Is there a gap in a qubit chain with the moves 0111 ↔ 1011 and 1101 ↔ 1110?

Each site of an infinite chain has the states |0⟩, |1⟩, and H = Σhᵢ, where hᵢ acts on 4 consecutive sites as P₁ + 2P₂ + P₃, with orthogonal projectors on
P₁: 2|0111⟩ − |1011⟩
P₂: 2|1101⟩ − |1110⟩
P₃: |1010⟩
Bound Δ, the infimum of the positive spectrum over all finite defects and domain walls between zero-energy states.

All bounds are rounded outwards (lower ones down, upper ones up). The percentage width comes from the printed bounds.

The moves conserve the count N(1). Up to period 3, the repeating patterns on which no term acts are 0, 1 and 001.

Upper bounds. H maps a finite defect in such patterns only to other shapes and positions of it, and any positive level among these is at least Δ (z is the Bloch phase per step, tried at ±1). A search of hundreds of defects for low levels gave these examples:
- …000 100111 000…, …000 101011 000… and …000 1001101 000… form a closed class, which stays in place. On it 5H = [[6,−2,−4], [−2,6,0], [−4,0,13]]. Here the lowest level is at most 0.6083, a root of 25x³ − 125x² + 172x − 64.
- …111 0 111… only hops, in steps of 1. On it 5H = 15 − 6z − 6z⁻¹. At z = 1 this is 3/5.
- …000 111 000…, …000 1011 000… and …000 1101 000… form a closed class, which stays in place. On it 5H = [[6,−2,−4], [−2,1,0], [−4,0,13]]. Here the lowest level is (15 − √217)/10 ≤ 0.0269081.

On 5 sites, h₁+h₂ splits the strings on which it acts into connected classes:
00111 01011: [[4,−2], [−2,1]]/5, eigenvalues 0, 1
01010 (and 2 more with this spectrum): 1
01101 01110 10110: [[8,−4,0], [−4,6,−2], [0,−2,1]]/5, characteristic polynomial x(25x² − 75x + 42), eigenvalues 0, (15 − √57)/10, (15 + √57)/10
01111 10111 11011 11101 11110: [[4,−2,0,0,0], [−2,5,−2,0,0], [0,−2,9,−4,0], [0,0,−4,10,−4], [0,0,0,−4,2]]/5, characteristic polynomial x(625x⁴ − 3750x³ + 7425x² − 5700x + 1364), eigenvalues 0, 0.438, 1.09, 1.57, 2.89
11010 11100: [[13,−4], [−4,2]]/5, characteristic polynomial 5x² − 15x + 2, eigenvalues (15 − √185)/10, (15 + √185)/10

On 7 sites, h₁+h₂+h₃+h₄ has these lowest classes:
the 15 strings connected to 0001111: eigenvalues 0.136, 0.320, 0.446, 0.533, …
0011010 0011100 0101100 (and 2 more with this spectrum): [[13,−4,0], [−4,6,−2], [0,−2,1]]/5, characteristic polynomial (x − 1)(25x² − 75x + 2), eigenvalues (15 − √217)/10, 1, (15 + √217)/10
the 18 strings connected to 0011111: eigenvalues 0.135, 0.156, 0.402, 0.460, …
0111111 1011111 1101111 1110111 1111011 1111101 1111110: [[4,−2,0,0,0,0,0], [−2,5,−2,0,0,0,0], [0,−2,13,−6,0,0,0], [0,0,−6,15,−6,0,0], [0,0,0,−6,11,−4,0], [0,0,0,0,−4,10,−4], [0,0,0,0,0,−4,2]]/5, eigenvalues 0, 0.438, 0.849, 1.27, 2.02, …
1100111 1101011 1110011: [[4,−2,0], [−2,14,−4], [0,−4,2]]/5, characteristic polynomial 25x³ − 100x² + 72x − 8, eigenvalues 0.136, 0.758, 3.11
1101000 1110000 (and 1 more with this spectrum): [[13,−4], [−4,2]]/5, characteristic polynomial 5x² − 15x + 2, eigenvalues (15 − √185)/10, (15 + √185)/10
1101010 1110010: [[18,−4], [−4,2]]/5, characteristic polynomial 5x² − 20x + 4, eigenvalues (10 − 4√5)/5, (10 + 4√5)/5

Lower bounds. Let εₘ be the least nonzero level of m consecutive terms with open ends. Terms more than 3 apart commute, so their products are ≥ 0, and ‖h‖ ≤ 2. Squaring the block and adding its translates, as Knabe did, then gives Δ ≥ (mεₘ − 3² × 2)/(m − 3), which no length below makes positive. More flexibly, a semidefinite program makes Σᵢⱼhᵢhⱼ/(m − |i − j|) − γΣhᵢ/m + Y⊗1 − 1⊗Y ≥ 0 on the block, where Y acts on the excited states of m − 1 terms, within each class of strings that they connect. Over all translates Y cancels and only distant products are missing, so H² ≥ γH and Δ ≥ γ.
m | largest matrix | εₘ ≥ | in the class of | unknowns in Y | γ | seconds
4 | 18 | 0.0269 | 0011010 | 95 | fails (≈ −0.13) | 0.06
5 | 40 | 0.0268 | 01100111 | 372 | 0.0230 | 0.3
6 | 80 | 0.0267 | 011001101 | 1593 | 0.0269080 | 2
7 | 177 | 0.0267 | 0011001101 | – | not run | 0.1
8 | 333 | 0.0267 | 00011001101 | – | not run | 0.3

What mattered at m = 6. Each version of that inequality is limited by a worst block state (uncertified), whose products at distance 0, 1, … add up to about the best γ, in units of its energy. With Y = 0 it has 5, 37, 31, 7, 13, 7% of its energy on successive terms (averaged over degenerate states), whereas Y forces equal shares.
version | % of its energy in the leading parts of h | products by distance | γ
Y = 0 | P₂: 52, P₃: 40, P₁: 8 | 1.522, −1.254, 0.601, −1.637, ≈0, ≈0 | none
no products beyond distance 3 | P₃: 47, P₂: 39, P₁: 14 | 1.3919, −1.1461, 0.1788, −0.4140 | 0.0104
full | P₃: 56, P₂: 33, P₁: 11 | 1.3303, −1.3034, ≈0, ≈0, ≈0, ≈0 | 0.0269080

So 0.0269080 ≤ Δ ≤ 0.0269081, a width of under 0.001% of the upper bound.